Casimir bounds for a Heisenberg magnet on a pentagonal prism

Site i has spin sᵢ and spin vector Sᵢ (ħ = 1). Enclose the lowest eigenvalue E₀ of
  (a) H = S₁·S₂ + 4S₁·S₅ + S₁·S₆ + S₂·S₃ + S₂·S₇ + 4S₃·S₄ + 4S₃·S₈ + 4S₄·S₅ + 4S₄·S₉ + 4S₅·S₁₀ + S₆·S₇ + S₆·S₁₀ + 4S₇·S₈ + 4S₈·S₉ + 4S₉·S₁₀, with all spins 2
  (b) H = S₁·S₂ + S₁·S₅ + S₁·S₆ + S₂·S₃ + S₂·S₇ + S₃·S₄ + S₃·S₈ + S₄·S₅ + S₄·S₉ + S₅·S₁₀ + S₆·S₇ + S₆·S₁₀ + S₇·S₈ + S₈·S₉ + S₉·S₁₀, with all spins 1/2

Bounds are rounded outwards (lower ones down, upper ones up). Percentages come from the rounded numbers as printed.

(a) Giving each term its own lowest eigenvalue, E₀ ≥ −252. Larger blocks can do better, and the addition of angular momenta solves some of them.

If the spins of two groups of sites add up to p ≥ q, the scalar product of their spin vectors is at least −q(p + 1). Allowing stars (a site with some of its neighbours), write H as the sum of the left sides in
  2S₁·S₅ ≥ −2·2·3 = −12
  S₁·(S₂ + S₅ + S₆) ≥ −2·7 = −14
  S₃·(S₂ + S₄ + S₈) ≥ −14
  3S₄·(S₃ + S₅ + S₉) ≥ −3·2·7 = −42
  S₅·(S₁ + S₄ + S₁₀) ≥ −14
  S₇·(S₂ + S₆ + S₈) ≥ −14
  3S₈·(S₃ + S₇ + S₉) ≥ −42
  S₉·(S₄ + S₈ + S₁₀) ≥ −14
  2S₁₀·(S₅ + S₉) ≥ −2·2·5 = −20
  S₁₀·(S₅ + S₆ + S₉) ≥ −14
The shared terms add up: 2 + 1 + 1 = 4 for S₁·S₅; 1 + 3 = 4 for S₃·S₄, S₃·S₈, S₇·S₈; 3 + 1 = 4 for S₄·S₅, S₄·S₉, S₈·S₉; 1 + 2 + 1 = 4 for S₅·S₁₀, S₉·S₁₀. So E₀ ≥ −200. Allowing bipartite blocks (two groups with every bond between them) gains nothing.

For an upper bound, take the state with
  S₄ + S₈ + S₁₀ (spin 6) and S₃ + S₅ + S₇ + S₉ (spin 8) coupled to spin 2 up, with scalar product −54 and ⟨S₃ᶻ⟩ = ⟨S₅ᶻ⟩ = ⟨S₇ᶻ⟩ = ⟨S₉ᶻ⟩ = 3/2, ⟨S₄ᶻ⟩ = ⟨S₈ᶻ⟩ = ⟨S₁₀ᶻ⟩ = −4/3
  S₁ᶻ = S₂ᶻ = −2, S₆ᶻ = 2
In a group of sites at its largest spin p, Sᵢ acts as sᵢ/p times the group's spin, and an inner bond gives sᵢsⱼ. The moments follow from a rule: if spins p and q are coupled to total spin S with Sᶻ = S, the first has the mean z component [S(S+1) + p(p+1) − q(q+1)]/(2S + 2). A bond between separate factors of the state gives ⟨Sᵢᶻ⟩⟨Sⱼᶻ⟩. This gives ⟨H⟩ = (−2)·(−2) + 4·(−2)·(3/2) + (−2)·2 + (−2)·(3/2) + (−2)·(3/2) + 4·(−9/2) + 4·(−9/2) + 4·(−9/2) + 4·(−9/2) + 4·(−9/2) + 2·(3/2) + 2·(−4/3) + 4·(−9/2) + 4·(−9/2) + 4·(−9/2) = −485/3 ≤ −161.6666.

Hence −200 ≤ E₀ ≤ −161.6666, a gap of 24% of the trial energy's depth below the spectrum's mean (at 0).

(b) Term by term, E₀ ≥ −45/4.

Allowing stars, write H as the sum of the left sides in
  (1/2)S₁·(S₂ + S₅ + S₆) ≥ −(1/2)·(1/2)·(5/2) = −5/8
  (1/2)S₂·(S₁ + S₃ + S₇) ≥ −5/8
  (1/2)S₃·(S₂ + S₄ + S₈) ≥ −5/8
  (1/2)S₄·(S₃ + S₅ + S₉) ≥ −5/8
  (1/2)S₅·(S₁ + S₄ + S₁₀) ≥ −5/8
  (1/2)S₆·(S₁ + S₇ + S₁₀) ≥ −5/8
  (1/2)S₇·(S₂ + S₆ + S₈) ≥ −5/8
  (1/2)S₈·(S₃ + S₇ + S₉) ≥ −5/8
  (1/2)S₉·(S₄ + S₈ + S₁₀) ≥ −5/8
  (1/2)S₁₀·(S₅ + S₆ + S₉) ≥ −5/8
Here 1/2 + 1/2 = 1 for S₁·S₂, S₁·S₅, S₁·S₆, S₂·S₃, S₂·S₇, S₃·S₄, S₃·S₈, S₄·S₅, S₄·S₉, S₅·S₁₀, S₆·S₇, S₆·S₁₀, S₇·S₈, S₈·S₉, S₉·S₁₀. So E₀ ≥ −25/4 = −6.25. Allowing bipartite blocks gains nothing.

For an upper bound, take a + b + c + d, where a = (1,2)(3,8)(4,9)(5,10)(6,7), b = (1,5)(2,7)(3,8)(4,9)(6,10), c = (1,6)(2,3)(4,9)(5,10)(7,8), d = (1,6)(2,7)(3,4)(5,10)(8,9) are products of singlets (↑↓ − ↓↑)/√2. Between two of them, Sᵢ·Sⱼ is −3/4 or 3/4 times the overlap if their bonds link i to j in an odd or even number of steps, and otherwise 0. So
  ⟨a|H|a⟩ = (3/4)(−1 − 1 − 1 − 1 − 1) = −15/4
  ⟨a|b⟩ = 1/4, ⟨a|H|b⟩ = (3/16)(−1 − 1 − 1 − 1 − 1 − 1 − 1 − 1 − 1) = −27/16
  ⟨a|c⟩ = 1/4, ⟨a|H|c⟩ = (3/16)(−1 − 1 − 1 − 1 − 1 − 1 − 1 − 1 − 1) = −27/16
  ⟨a|d⟩ = 1/4, ⟨a|H|d⟩ = (3/16)(−1 − 1 − 1 − 1 − 1 − 1 − 1 − 1 − 1) = −27/16
  ⟨b|H|b⟩ = (3/4)(−1 − 1 − 1 − 1 − 1) = −15/4
  ⟨b|c⟩ = 1/4, ⟨b|H|c⟩ = (3/16)(−1 − 1 − 1 − 1 − 1 − 1 − 1 − 1 − 1) = −27/16
  ⟨b|d⟩ = 1/4, ⟨b|H|d⟩ = (3/16)(−1 − 1 − 1 − 1 − 1 − 1 − 1 − 1 − 1) = −27/16
  ⟨c|H|c⟩ = (3/4)(−1 − 1 − 1 − 1 − 1) = −15/4
  ⟨c|d⟩ = 1/4, ⟨c|H|d⟩ = (3/16)(−1 − 1 − 1 − 1 − 1 − 1 − 1 − 1 − 1) = −27/16
  ⟨d|H|d⟩ = (3/4)(−1 − 1 − 1 − 1 − 1) = −15/4
and ⟨H⟩ = [−15/4 + 2·(−27/16) + 2·(−27/16) + 2·(−27/16) − 15/4 + 2·(−27/16) + 2·(−27/16) − 15/4 + 2·(−27/16) − 15/4]/[1 + 2·(1/4) + 2·(1/4) + 2·(1/4) + 1 + 2·(1/4) + 2·(1/4) + 1 + 2·(1/4) + 1] = −141/28 ≤ −5.0357.

Hence −6.25 ≤ E₀ ≤ −5.0357, a gap of 24% of the trial energy's depth below the spectrum's mean (at 0). Numerically (uncertified) E₀ ≈ −5.6388, so the lower bound has 50% of the slack.